Bound states of a waveguide junction with three leads

· · A B · ↑ · ·
· · C D E F · ↑
· · G H I J K L
M N O P Q · · ↓

The lettered columns are 1, 1, 2, 1, 2, 1, 2 and 2 wide, and the rows, from the top, 2, 2, 2 and 1 high. Each arrow continues its row or column to infinity. With hard walls, bound the eigenvalues λₙ of −∇² below the continuum.

Bounds are rounded outwards (lower ones down, upper ones up). Gaps and binding energies come from the printed numbers.

The leads are 1 and 2 wide, so the continuum's edge is π²/4 = 2.467401. Hersch's method gives each shared border its own number p, and adds p∫ψ² over that border to the energy on one side and −p∫ψ² on the other, which changes nothing in total. Each piece then separates into intervals with these Robin coefficients at their ends (∞ at walls), and λ₁ is at least the lowest piece's level. The table gives each interval's two coefficients and its ground state, with rounded constants and coordinates measured within the piece, and adds up the exact levels, each rounded down.

piece | x ends: ground state | y ends: ground state | level ≥
A | (∞, 0.17): sin(0.881x) | (−0.61, ∞): sinh(0.415(2−y)) | 0.775 − 0.173 = 0.602
B | (−0.17, ∞): sin(1.45(1−x)) | (−1.24, ∞): sinh(1.22(2−y)) | 2.115 − 1.492 = 0.623
C | (∞, −0.17): sin(0.659x) | (−0.06, 0.61): cos(0.415y + 0.14) | 0.434 + 0.172 = 0.606
D | (0.17, 0.18): cos(0.583x − 0.28) | (−0.08, 1.24): sin(0.512(2−y) + 0.39) | 0.340 + 0.262 = 0.602
E | (−0.18, 0.72): sin(0.320(2−x) + 0.42) | (−0.11, ∞): sin(0.708(2−y)) | 0.102 + 0.501 = 0.603
F | (−0.72, ∞): sin(0.891(1−x)) | (−0.56, 3.04): sinh(0.423(2−y) + 0.14) | 0.794 − 0.180 = 0.614
G | (∞, −0.28): sin(0.550x) | (0.83, 0.06): sin(0.548y + 0.58) | 0.302 + 0.300 = 0.602
H | (0.28, 0.03): cos(0.537x − 0.48) | (0.86, 0.08): sin(0.565y + 0.58) | 0.288 + 0.319 = 0.607
I | (−0.03, 0.8): sin(0.483(2−x) + 0.54) | (1.03, 0.11): sin(0.608y + 0.53) | 0.233 + 0.369 = 0.602
J | (−0.8, 1.36): sinh(0.669(1−x) + 0.54) | (∞, 0.56): sin(1.03y) | −0.447 + 1.068 = 0.621
K | (−1.36, 0.69): cosh(1.36(2−x) + 0.56) | (∞, ∞): sin(πy/2) | −1.861 + 2.467 = 0.606
L | (−0.69, ∞): sinh(0.555(2−x)) | (1.36, 1.36): cos(0.957y − 0.96) | −0.308 + 0.916 = 0.608
M | (∞, −3.05): sinh(3.04x) | (∞, ∞): sin(πy) | −9.218 + 9.869 = 0.651
N | (3.05, −3.04): sinh(3.04x + 3.2) | (∞, ∞): sin(πy) | −9.242 + 9.869 = 0.627
O | (3.04, −0.32): sin(0.367x + 0.12) | (∞, −0.83): sin(0.702y) | 0.134 + 0.492 = 0.626
P | (0.32, −0.08): cos(0.445x − 0.62) | (∞, −0.86): sin(0.639y) | 0.198 + 0.408 = 0.606
Q | (0.08, ∞): sin(0.833(2−x)) | (∞, −1.03): sinh(0.301y) | 0.694 − 0.091 = 0.603

The lead at F, with p = −3.04, has π² − 3.04² ≥ 0.628 and the leads at L, with p = −1.36, have π²/4 − 1.36² ≥ 0.617. So λ₁ ≥ 0.602.

Cutting off a lead 1.5 widths down with a Robin wall of coefficient κ leaves a tail that costs at least its threshold minus κ². So λₙ is at least the smaller of that and the cut region's n-th level, which finite elements bound by Lehmann–Goerisch. The same functions, with tails that decay at the rate κ, give upper bounds. Binding is the edge minus the upper bound.

n | widest lead's κ | lower | upper | binding/edge | gap/binding
1 | 1.355 | 0.629281 | 0.629283 | 74.5% | 0.00011%
2 | 1.059 | 1.34452 | 1.34454 | 45.5% | 0.0018%
3 | 0.9336 | 1.59548 | 1.59550 | 35.3% | 0.0023%
4 | 0.694 | 1.98548 | 1.98556 | 19.5% | 0.017%
5 | 0.4599 | 2.25579 | 2.25582 | 8.58% | 0.014%

Neumann cuts at the arrows' tails (Robin ones in narrower leads) leave level 6 at or above 2.596, so exactly five levels lie below the edge. The maps give the trial probabilities in percent (uncertified), with the sign of ψ, or ± where both signs matter.

n = 1, with under 1% in the leads:
 ·  ·  1 <1  ·  ·  ·  ·
 ·  · 11 13 14  1  ·  ·
 ·  · 12 18 25  2 <1 <1
<1 <1  1  1  1  ·  ·  ·

n = 2, with under 1% in the leads:
  ·   · +10  +3   ·   ·   ·   ·
  ·   · +27  +8  −8  −3   ·   ·
  ·   ·  +6  ±1 −25  −7  −1  <1
 <1  <1  <1  <1  −1   ·   ·   ·

n = 3, with under 1% in the leads:
  ·   ·  −8  −2   ·   ·   ·   ·
  ·   ·  −7  −6 −15  −2   ·   ·
  ·   · +24 +15  ±7  −3  −1  <1
 <1  <1  +5  +4  +1   ·   ·   ·

n = 4, with 22% in the leads:
  ·   ·  <1  <1   ·   ·   ·   ·
  ·   ·  <1  <1  −1  <1   ·   ·
  ·   ·  <1  <1  <1  +1 +17 +59
 <1  <1  <1  <1  <1   ·   ·   ·

n = 5, with 1% in the leads:
  ·   · +25  +5   ·   ·   ·   ·
  ·   ·  ±8  ±7 −16  −1   ·   ·
  ·   ·  ±2  ±5 +18  +3  +1  −1
 <1  <1  <1  +2  +5   ·   ·   ·